A spin-4 Bose gas with collision energies 2, 8, 6, 0, 1: bounds for all particle numbers

N bosons of spin f = 4 share one spatial mode, so each has 9 states. With n_F the number of pairs of total spin F = 0, 2, 4, 6, 8,
H = 2 n₀ + 8 n₂ + 6 n₄ + n₈.
Bound the ground-state energy E_N for every N, and the energy per pair e = lim 2E_N/N².

After allowing for any numerical error, bounds are rounded outwards (lower ones down, upper ones up). Gaps and percentages come from the printed numbers.

The energy per pair is linear in the fractions x_F of pairs with each F, and any condensate bounds it from above. In one Zeeman state the x_F are squared Clebsch–Gordan coefficients, and the energies are about 1 for |4⟩, 0.5333 for |3⟩, 2.319 for |2⟩, 3.202 for |1⟩ and 2.728 for |0⟩. The lowest has x = (0, 0, 0, 7/15, 8/15) and the energy 8/15. Among all superpositions of two Zeeman states, the following have the two lowest interior minima. The state √p |4⟩ + √(1 − p) |1⟩ has p² + (9616/3003) (1 − p)² + (2/5) p(1 − p), which is at most 0.832 at p = 0.79. The state √p |4⟩ + √(1 − p) |2⟩ has p² + (1658/715) (1 − p)² + (14/15) p(1 − p), which is at most 0.881 at p = 0.776. A search over all 9 amplitudes finds nothing below the best of these, so e ≤ 0.534, with x ≈ (0, 0, 0, 0.467, 0.533).

For k = 1, …, 8, the rank-k multipole's square, N + 2 Σ R_k(F) n_F with the 6j symbol R_k(F) = 9{4 4 F; 4 4 k}, isn't negative. So G_k = Σ R_k(F) x_F ≥ −1/(N − 1), which tends to 0. Minimizing over the x_F under such conditions bounds e from below. Start from e ≥ 0 at x₆ = 1, and each time impose the violated one that gains most.
1. G₂ = (1540 x₀ + 883 x₂ − 230 x₄ − 791 x₆ + 784 x₈)/1540 is −0.514 there. Imposing G₂ ≥ 0 gives e ≥ 0.502, at x₆ = 112/225 and x₈ = 113/225. In its place, G₃ (which was −0.15) would give 0.377.
All 8 now hold. As Σ x_F = 1,
2 x₀ + 8 x₂ + 6 x₄ + x₈ = 113/225 + (44/45) G₂ + (13/25) x₀ + (1214/175) x₂ + (2963/525) x₄,
so for every N, (113/225) N(N − 1) − (44/45) N ≤ 2E_N ≤ (8/15) N(N − 1).

Unrounded, the best condensate has G₁ ≈ 0.45, G₂ ≈ 0.032, G₃ ≈ 0.064, G₄ ≈ 0.22, G₅ ≈ 0.21, G₆ ≈ 0.10, G₇ ≈ 0.025, G₈ ≈ 0.0026. With its energy rounded up to 0.534, the excess of 0.032 over 0.502 comes from the certificate's terms (multiplier times value in the unrounded state), led by (44/45)·0.0318 for G₂ (97%). The other 3% is rounding.

Any q of the bosons have at least the q-particle ground energy, so that energy per pair also bounds e. It can be taken for the plain H, or after subtracting the best multiples of the G_k.
q | levels | e ≥, plain | e ≥, with G_k | gap | time
2 | 5 | 0.000 | 0.502 | 1.6% | <1 ms
3 | 13 | 0.266 | 0.502 | 1.6% | 20 ms
4 | 33 | 0.355 | 0.502 | 1.6% | 40 ms
6 | 151 | 0.426 | 0.502 | 1.6% | 60 ms
8 | 526 | 0.457 | 0.502 | 1.6% | 0.3 s
Gaps are shares of 113/45 − 0.534, the gain over the mean pair energy. So 0.502 ≤ e ≤ 0.534. With the energy capped at that upper bound, the linear program proves that the optimal condensate has x₀ ≤ 0.029 and a spin per boson, √(20 G₁), of 2.68 to 3.01.

At finite N, the bounds on E_N are:
N | ≥ (same certificate) | ≥ (linear program at this N) | ≤ (diagonalization) | ≤ (condensate)
6 | 4.6 | 4.6 | 6.5 | 8.0
8 | 10.1 | 10.1 | 12.9 | 15.0
9 | 13.6 | 13.6 | 16.9 | 19.2
12 | 27.2 | 27.2 | 32.1 | 35.2
16 | 52.4 | 52.4 | 59.8 | 64.0